Gap of a frustration-free condensate with 3 modes

N bosons with annihilators a, b, c have the Hamiltonian H/N, where H = B₁†B₁ + 2B₂†B₂ + 2B₃†B₃ + 2B₄†B₄ + B₅†B₅ and
B₁ = a² − ab
B₂ = a² − ac
B₃ = a² − c²
B₄ = ac − b²
B₅ = b² − bc
Bound the least nonzero level Δ as N → ∞.

All bounds are rounded outwards (lower ones down, upper ones up). The percentage width comes from the printed bounds.

H is a sum of positive terms hᵢⱼ, one for each pair of particles. On monomials in the creation operators it acts by differentiation, and is an integer matrix. Two particles: H = [[10,−1,−2,0,0,−4], [−2,1,0,0,0,0], [−4,0,4,−4,0,0], [0,0,−2,6,−1,0], [0,0,0,−2,1,0], [−4,0,0,0,0,4]] on a²,ab,ac,b²,bc,c². So a pair term has norm at most 12.976.

Upper bounds. A condensate φ on which every B vanishes has zero energy. Move one boson to an eigenvector of the weighted sum of ∇B∇Bᵀ/|φ|². That state is an eigenstate of H/N up to an error of order 1/√N, so each nonzero eigenvalue x is at least Δ. For example, by amplitudes a:b:c,
1:1:1 has [[13,−5,−8], [−5,10,−5], [−8,−5,13]]/3, x(x − 5)(x − 7) = 0, so Δ ≤ 5.

Lower bounds. H² sums products of pair terms that coincide (≥ 0), share one particle (T) or are disjoint (R ≥ 0). If T + tR ≥ κH for n particles and some fixed t, averaging over the n-subsets of N particles gives T + tR(n − 3)/(N − 3) ≥ κH(N − 2)/(n − 2). For large N the left side is at most H², so Δ ≥ κ/(n − 2). For n = 3, κ is the least generalized eigenvalue away from the zero mode. On the class of connected states on which H acts:
a³,a²b,a²c,ab²,abc,ac²,b³,b²c,bc²,c³: H = [[30,−2,−4,0,0,−4,0,0,0,0], [−6,12,0,−2,−2,0,0,0,−4,0], [−12,0,18,−4,−1,−4,0,0,0,−12], [0,−2,−4,8,−1,0,0,0,0,0], [0,−4,−2,−2,6,0,−12,0,0,0], [−12,0,−4,0,0,12,0,−4,0,0], [0,0,0,0,−2,0,18,−2,0,0], [0,0,0,0,0,−4,−6,8,−2,0], [0,−4,0,0,0,0,0,−2,6,0], [0,0,−4,0,0,0,0,0,0,12]], T = [[630,−62,−120,12,8,−96,0,16,8,48], [−186,52,28,−14,−6,16,0,8,−16,0], [−360,28,264,−62,−13,−32,12,8,0,−192], [36,−14,−62,34,−3,16,12,0,0,48], [48,−12,−26,−6,34,0,−168,16,0,0], [−288,16,−32,16,0,128,24,−40,0,0], [0,0,4,4,−28,8,222,−38,4,0], [48,8,8,0,8,−40,−114,44,−14,0], [24,−16,0,0,0,0,12,−14,18,0], [48,0,−64,16,0,0,0,0,0,96]], κ = 0.2123
So Δ ≥ 0.212.

Lower bounds on Δ as n grows. Knabe's version uses only the n-particle gap ε and the pair term's norm, and the other columns are κ/(n − 2):
n | largest matrix | gap ε of H ≥ | Knabe (ε − 12.976)/(n − 2) | t = 0 | t = 1 | t = 100 | seconds
3 | 10 | 4.18 | none | 0.212 | 0.212 | 0.212 | 0.02
4 | 15 | 8.488 | none | 1.24 | 2.41 | 4.942 | 0.02
5 | 21 | 14 | 0.341 | 2.01 | 3.47 | 4.977 | 0.02
7 | 36 | 27.24 | 2.8528 | 2.58 | 4.17 | 4.989 | 0.03
10 | 66 | 42.87 | 3.73 | 2.70 | 4.50 | 4.9941 | 0.04
15 | 136 | 68.05 | 4.23 | 2.76 | 4.70 | 4.9966 | 0.08
25 | 351 | 118.1 | 4.57 | 2.81 | 4.83 | 4.9981 | 0.6

So 4.9981 ≤ Δ ≤ 5, a width of 0.038% of the upper bound. A worst state (uncertified) at n = 25, t = 100 has mean composition 33:34:33%, against 33:33:33% (100% in all before rounding) for the best condensate above.